Power iteration with two-sided bounds for hard-core bosons on a graph of five sites and eight bonds

The bonds ⟨ij⟩ are 1–2, 1–3, 2–3, 2–4, 2–5, 3–4, 3–5, 4–5. N bosons, at most one to a site, have H = Σ [V nᵢnⱼ − t(bᵢ†bⱼ + bⱼ†bᵢ)]. Enclose the lowest eigenvalue E₀ for
  (a) N = 2; t = 3 on 1–2, 1–3, 4–5 and 1 elsewhere; V = 6 on 2–3, −2 on 1–2, 1–3, 4–5 and 2 elsewhere
  (b) N = 2; t = 1; V = 2 on 1–2, 1–3, 4–5 and −2 elsewhere
  (c) N = 2; t = 1; V = 6
  (d) N = 2; t = 1; V = −1

Bounds are rounded outwards (lower ones down, upper ones up). Percentages come from the rounded numbers as printed.

(a) No off-diagonal element is positive, so by Perron–Frobenius some ground state is nonnegative and has every symmetry. Up to the site permutations (2 3) and (4 5), the amplitudes (with their weights) are ψ₁ on 11000 (2), ψ₂ on 10010 (2), ψ₃ on 01100 (1), ψ₄ on 01010 (4), ψ₅ on 00011 (1). The weight w counts the configurations that share an amplitude. H is symmetric for the squared norm Σ wψ², and ⟨H⟩ = Σ wψ(Hψ)/Σ wψ². On the amplitudes, H acts as
  (Hψ)₁ = −3ψ₁ − 2ψ₂ − 3ψ₃
  (Hψ)₂ = −2ψ₁ − 3ψ₂ − 6ψ₄
  (Hψ)₃ = −6ψ₁ + 6ψ₃ − 4ψ₄
  (Hψ)₄ = −3ψ₂ − ψ₃ − 2ψ₄ − ψ₅
  (Hψ)₅ = −4ψ₄ − 2ψ₅

For any positive ψ, E₀ lies between the least and the greatest ratio Hψ/ψ (Collatz–Wielandt), taken entry by entry. A well-chosen constant minus H amplifies the ground state. Apply 4 − H repeatedly, removing common factors. Each row gives valid bounds, rounded outwards, with the first entry that sets each, and the best are kept:
ψ | Hψ | least ratio | greatest ratio
(1, 1, 1, 1, 1) | (−8, −11, −4, −7, −6) | −11.0000 (ψ₂) | −4.0000 (ψ₃)
(12, 15, 8, 11, 10) | (−90, −135, −68, −85, −64) | −9.0000 (ψ₂) | −6.4000 (ψ₅)
(138, 195, 100, 129, 104) | (−1104, −1635, −744, −1047, −724) | −8.3847 (ψ₂) | −6.9615 (ψ₅)
The last ψ has ⟨H⟩ = (−304704 − 637650 − 74400 − 540252 − 75296)/(38088 + 76050 + 10000 + 66564 + 10816) ≤ −8.1000.

Hence −8.3847 ≤ E₀ ≤ −8.1000, a gap of 4.7% of the trial energy's depth below the best unsymmetrized configuration (at −2). Numerically (uncertified) E₀ ≈ −8.1190, so the lower bound has 93% of the slack.

(b) Now
  (Hψ)₁ = ψ₁ − 2ψ₂ − ψ₃
  (Hψ)₂ = −2ψ₁ − ψ₂ − 2ψ₄
  (Hψ)₃ = −2ψ₁ − 2ψ₃ − 4ψ₄
  (Hψ)₄ = −ψ₂ − ψ₃ − 4ψ₄ − ψ₅
  (Hψ)₅ = −4ψ₄ + 2ψ₅

Apply 2 − H repeatedly:
ψ | Hψ | least ratio | greatest ratio
(1, 1, 1, 1, 1) | (−2, −5, −8, −7, −2) | −8.0000 (ψ₃) | −2.0000 (ψ₁)
(4, 7, 10, 9, 4) | (−20, −33, −64, −57, −28) | −7.0000 (ψ₅) | −4.7142 (ψ₂)
(28, 47, 84, 75, 36) | (−150, −253, −524, −467, −228) | −6.3334 (ψ₅) | −5.3571 (ψ₁)
(206, 347, 692, 617, 300) | (−1180, −1993, −4264, −3807, −1868) | −6.2267 (ψ₅) | −5.7281 (ψ₁)
The last ψ has ⟨H⟩ = −14776066/2417310 ≤ −6.1126.

Hence −6.2267 ≤ E₀ ≤ −6.1126, a gap of 2.8% of the trial energy's depth below the best unsymmetrized configuration (at −2). Numerically E₀ ≈ −6.1176, so the lower bound has 96% of the slack.

(c) Now
  (Hψ)₁ = 5ψ₁ − 2ψ₂ − ψ₃
  (Hψ)₂ = −2ψ₁ − ψ₂ − 2ψ₄
  (Hψ)₃ = −2ψ₁ + 6ψ₃ − 4ψ₄
  (Hψ)₄ = −ψ₂ − ψ₃ + 4ψ₄ − ψ₅
  (Hψ)₅ = −4ψ₄ + 6ψ₅

Apply 6 − H repeatedly:
ψ | Hψ | least ratio | greatest ratio
(1, 1, 1, 1, 1) | (2, −5, 0, 1, 2) | −5.0000 (ψ₂) | 2.0000 (ψ₁)
(4, 11, 6, 5, 4) | (−8, −29, 8, −1, 4) | −2.6364 (ψ₂) | 1.3334 (ψ₃)
(32, 95, 28, 31, 20) | (−58, −221, −20, −19, −4) | −2.3264 (ψ₂) | −0.2000 (ψ₅)
(250, 791, 188, 205, 124) | (−520, −1701, −192, −283, −76) | −2.1505 (ψ₂) | −0.6129 (ψ₅)
The last ψ has ⟨H⟩ = −3228562/1595182 ≤ −2.0239.

Hence −2.1505 ≤ E₀ ≤ −2.0239, a gap of 6.3% of the trial energy's depth below the best unsymmetrized configuration (at 0). Numerically E₀ ≈ −2.0460, so the lower bound has 83% of the slack.

(d) Now
  (Hψ)₁ = −2ψ₁ − 2ψ₂ − ψ₃
  (Hψ)₂ = −2ψ₁ − ψ₂ − 2ψ₄
  (Hψ)₃ = −2ψ₁ − ψ₃ − 4ψ₄
  (Hψ)₄ = −ψ₂ − ψ₃ − 3ψ₄ − ψ₅
  (Hψ)₅ = −4ψ₄ − ψ₅

Apply −1 − H repeatedly:
ψ | Hψ | least ratio | greatest ratio
(1, 1, 1, 1, 1) | (−5, −5, −7, −6, −5) | −7.0000 (ψ₃) | −5.0000 (ψ₁)
(4, 4, 6, 5, 4) | (−22, −22, −34, −29, −24) | −6.0000 (ψ₅) | −5.5000 (ψ₁)
(9, 9, 14, 12, 10) | (−50, −51, −80, −69, −58) | −5.8000 (ψ₅) | −5.5555 (ψ₁)
(41, 42, 66, 57, 48) | (−232, −238, −376, −327, −276) | −5.7500 (ψ₅) | −5.6585 (ψ₁)
(191, 196, 310, 270, 228) | (−1084, −1118, −1772, −1544, −1308) | −5.7369 (ψ₅) | −5.6753 (ψ₁)
The last ψ has ⟨H⟩ = −3367408/589478 ≤ −5.7125.

Hence −5.7369 ≤ E₀ ≤ −5.7125, a gap of 0.52% of the trial energy's depth below the best unsymmetrized configuration (at −1). Numerically E₀ ≈ −5.7126, so the lower bound has over 99% of the slack.